Building Bazley's bound for ¹A₁, ³B₂ and ¹B₂ in He₂H³⁺ (equilateral triangle, R = 0.8 bohr)

Two electrons move in the continuum around fixed nuclei: He(1), He(2) and H form an equilateral triangle of side R, where R = 0.8. In atomic units Ĥ = h₁ + h₂ + 1/r₁₂, with h = −∇²/2 − 2/r_He(1) − 2/r_He(2) − 1/r_H. Energies omit the nuclear repulsion, 2·2/0.8 + 4/0.8 = 10. The point group is C2v, with He(1) at (0, 0.40, −0.14), He(2) at (0, −0.40, −0.14) and H at (0, 0, 0.55). In each of the sectors ¹A₁ (totally symmetric), ³B₂ (transforming like y) and ¹B₂, the levels are E₀ ≤ E₁ ≤ …, with each multiplet counted once. Which configurations carry the lower bound on E₀?

Bounds are rounded outwards (lower ones down, upper ones up). Gaps and percentages come from the printed numbers.

The states of h below −0.6 are counted by the eigenvalues above 1 of its Birman–Schwinger kernel. Expanding that in 1950 Sturmians, with a bound on the rest, shows that eigenvalue number 31 is at most 0.934, so there are only 30: 13×a₁ + 7×b₂ + 7×b₁ + 3×a₂. Gaussian orbitals |i⟩ approximate those, and 3×b₁ + 4×a₁ + 2×b₂ + a₂ more, marked °, allow for correlation. Bounds on their residuals prove h ≥ Σ eᵢ|i⟩⟨i| − 0.6(1 − P), where P projects on all 40. These are the main ones used below, with their radius about the centre of charge, their mean inverse distance from each kind of centre (which shows where they sit) and their e:

orbital | √⟨r²⟩ | ⟨1/r_He(1)⟩ | ⟨1/r_H⟩ | e
1a₁ | 0.667 | 1.93 | 1.47 | −6.226
1b₂ | 1.01 | 1.55 | 1.02 | −3.514
2a₁ | 1.19 | 1.02 | 1.40 | −2.957
3a₁ | 1.9 | 0.75 | 0.66 | −2.148
2b₂ | 2.4 | 0.62 | 0.55 | −1.489
4a₁ | 2.1 | 0.61 | 0.61 | −1.456
3b₂ | 2.4 | 0.56 | 0.53 | −1.403
7a₁ | 3.7 | 0.39 | 0.36 | −1.075
4b₂ | 4.6 | 0.34 | 0.31 | −0.821
6b₂ | 4.6 | 0.31 | 0.30 | −0.784
13a₁ | 6.2 | 0.24 | 0.23 | −0.643
9b₂° | 2.1 | 1.93 | 0.89 | −0.122
17a₁° | 2.4 | 1.36 | 0.93 | 0.140

Without repulsion a configuration has its bare energy, the sum of its e. A state with an electron outside P is only known to lie above −6.226 − 0.6 = −6.826, a ceiling on every bound from these orbitals. Bazley's projection restores part of the repulsion: by Cauchy–Schwarz, 1/r₁₂ is at least the operator that is (Q r₁₂ Q)⁻¹ on a set Q of configurations and 0 elsewhere, so that replacement lowers every level. A bound is set either by an eigenvalue of the matrix inside Q or by something left outside. Q starts from the lowest configuration. Each later step adds the lowest one outside if that holds the bound down, and otherwise the one that gains most at that step. The first few give a certificate: with their bare energies D on a diagonal and a rounded matrix M ≥ Q r₁₂ Q, completing squares in D + M⁻¹ − x leaves as many negative ones as there are eigenvalues below x. That is done with the exact M⁻¹ and shown rounded, without terms under 0.0005, and rounding M and x can leave it a little below the table's row for the same configurations. The conclusions use each table's last row, and not these short certificates.

¹A₁ has 17·18/2 (a₁⊗a₁) + 9·10/2 (b₂⊗b₂) + 10·11/2 (b₁⊗b₁) + 4·5/2 (a₂⊗a₂) = 263 configurations. From above, 256 correlated Gaussians give −11.0196, which leaves 1.4324 to recover from bare (1a₁)².

added to Q | its bare energy | bound set by | E₀ ≥ | recovered
(1a₁)² | −6.226 − 6.226 = −12.452 | Q's matrix | −11.285 | 81.5%
1a₁ 3a₁ | −6.226 − 2.148 = −8.374 | Q's matrix | −11.253 | 83.7%
(1b₂)² | −3.514 − 3.514 = −7.028 | Q's matrix | −11.231 | 85.2%
1a₁ 17a₁° | −6.226 + 0.140 = −6.086 | Q's matrix | −11.212 | 86.6%
1a₁ 7a₁ | −6.226 − 1.075 = −7.301 | Q's matrix | −11.197 | 87.6%
1a₁ 13a₁ | −6.226 − 0.643 = −6.869 | Q's matrix | −11.182 | 88.7%
(2a₁)² | −2.957 − 2.957 = −5.914 | Q's matrix | −11.176 | 89.1%
all 263 |  | Q's matrix | −11.095 | 94.7%

For the first three, with x = −11.233:

rows of M | rows of M⁻¹, to four decimals | diagonal of D + M⁻¹ − x
0.858  −0.225  −0.163 | 1.2295  0.1412  0.1418 | 0.0105
−0.225  1.824  0.135 | 0.1412  0.5688  −0.0420 | 3.4278
−0.163  0.135  1.279 | 0.1418  −0.0420  0.8044 | 5.0094

The quadratic form is about 5.009(v₃ + 0.028v₁ − 0.008v₂)² + 3.427(v₂ + 0.042v₁)² + 0.0005v₁². Outside Q nothing is below 1a₁ 2a₁ at −9.183, so E₀ ≥ −11.233, against the table's −11.231.

³B₂ has 17·9 (a₁⊗b₂) + 10·4 (b₁⊗a₂) = 193 configurations. From above, 256 correlated Gaussians give −8.8477, which leaves 0.8923 to recover from bare 1a₁ 1b₂.

added to Q | its bare energy | bound set by | E₀ ≥ | recovered
1a₁ 1b₂ | −6.226 − 3.514 = −9.740 | Q's matrix | −8.948 | 88.8%
1b₂ 3a₁ | −3.514 − 2.148 = −5.662 | Q's matrix | −8.935 | 90.2%
1a₁ 2b₂ | −6.226 − 1.489 = −7.715 | Q's matrix | −8.927 | 91.1%
1a₁ 9b₂° | −6.226 − 0.122 = −6.348 | Q's matrix | −8.919 | 92.0%
1a₁ 4b₂ | −6.226 − 0.821 = −7.047 | Q's matrix | −8.914 | 92.6%
1b₂ 17a₁° | −3.514 + 0.140 = −3.374 | Q's matrix | −8.909 | 93.1%
1b₂ 7a₁ | −3.514 − 1.075 = −4.589 | Q's matrix | −8.905 | 93.6%
all 193 |  | Q's matrix | −8.864 | 98.2%

For the first three, with x = −8.928:

rows of M | rows of M⁻¹, to four decimals | diagonal of D + M⁻¹ − x
1.264  −0.224  −0.211 | 0.8176  0.0849  0.0685 | 0.0056
−0.224  2.044  0.139 | 0.0849  0.5000  −0.0220 | 3.7660
−0.211  0.139  2.347 | 0.0685  −0.0220  0.4335 | 1.6465

The quadratic form is about 3.766(v₂ + 0.023v₁ − 0.006v₃)² + 1.646(v₃ + 0.042v₁)² + 0.0008v₁². Outside Q nothing is below 1a₁ 3b₂ at −7.629, so E₀ ≥ −8.928, against the table's −8.927.

¹B₂ has 17·9 (a₁⊗b₂) + 10·4 (b₁⊗a₂) = 193 configurations. From above, 256 correlated Gaussians give −8.4319, which leaves 1.3081 to recover from bare 1a₁ 1b₂.

added to Q | its bare energy | bound set by | E₀ ≥ | recovered
1a₁ 1b₂ | −6.226 − 3.514 = −9.740 | Q's matrix | −8.672 | 81.6%
1a₁ 2b₂ | −6.226 − 1.489 = −7.715 | Q's matrix | −8.648 | 83.5%
1a₁ 9b₂° | −6.226 − 0.122 = −6.348 | Q's matrix | −8.620 | 85.6%
1a₁ 4b₂ | −6.226 − 0.821 = −7.047 | Q's matrix | −8.603 | 86.9%
1a₁ 3b₂ | −6.226 − 1.403 = −7.629 | Q's matrix | −8.594 | 87.6%
1a₁ 6b₂ | −6.226 − 0.784 = −7.010 | Q's matrix | −8.588 | 88.1%
1b₂ 4a₁ | −3.514 − 1.456 = −4.970 | Q's matrix | −8.583 | 88.4%
all 193 |  | Q's matrix | −8.511 | 94.0%

For the first three, with x = −8.622:

rows of M | rows of M⁻¹, to four decimals | diagonal of D + M⁻¹ − x
0.937  −0.266  −0.189 | 1.1448  0.1552  0.1662 | 0.0268
−0.266  2.333  −0.347 | 0.1552  0.4637  0.1170 | 1.3707
−0.189  −0.347  1.626 | 0.1662  0.1170  0.6593 | 2.9333

The quadratic form is about 2.933(v₃ + 0.057v₁ + 0.040v₂)² + 1.366(v₂ + 0.109v₁)² + 0.0012v₁². Outside Q nothing is below 1a₁ 3b₂ at −7.629, so E₀ ≥ −8.622, against the table's −8.620.

Taking out of the full Q every configuration with an orbital of one symmetry lowers the bounds by:

orbitals | ¹A₁ | ³B₂ | ¹B₂
a₁ | 1.357 (to bare (1a₁)²) | 0.876 (to bare 1a₁ 1b₂) | 1.229 (to bare 1a₁ 1b₂)
b₂ | 0.050 | 0.876 (to bare 1a₁ 1b₂) | 1.229 (to bare 1a₁ 1b₂)
b₁ | 0.023 | 0.005 | 0.014
a₂ | 0.001 | 0.005 | 0.014

The full bounds took 18 s. In the vector that attains each (uncertified), the slack comes from the projected repulsion and from replacing h by e. Those two parts reach from the unrounded bound up to that vector's own true energy, and so need not add up to the gap to the Gaussians' upper bound. That gap is also given relative to the ionization energy (the ion's ground energy, from a separate trial function, less this level's upper bound: −6.225 + 11.019 = 4.794 for ¹A₁, −6.225 + 8.847 = 2.622 for ³B₂, −6.225 + 8.431 = 2.206 for ¹B₂).

sector | leading weights | true − projected repulsion | ⟨h₁ + h₂⟩ − bare | gap
¹A₁ | (1a₁)² 0.989, 1a₁ 3a₁ 0.0048, (1b₂)² 0.0017 | 1.3801 − 1.3024 = 0.0777 | 0.0057 | 0.0754 (1.6%)
³B₂ | 1a₁ 1b₂ 0.991, 1a₁ 2b₂ 0.0037, 1b₂ 3a₁ 0.0010 | 0.8633 − 0.8503 = 0.0130 | 0.0059 | 0.0163 (0.62%)
¹B₂ | 1a₁ 1b₂ 0.960, 1a₁ 2b₂ 0.022, 1a₁ 9b₂° 0.0062 | 1.2043 − 1.1273 = 0.0770 | 0.0209 | 0.0791 (3.6%)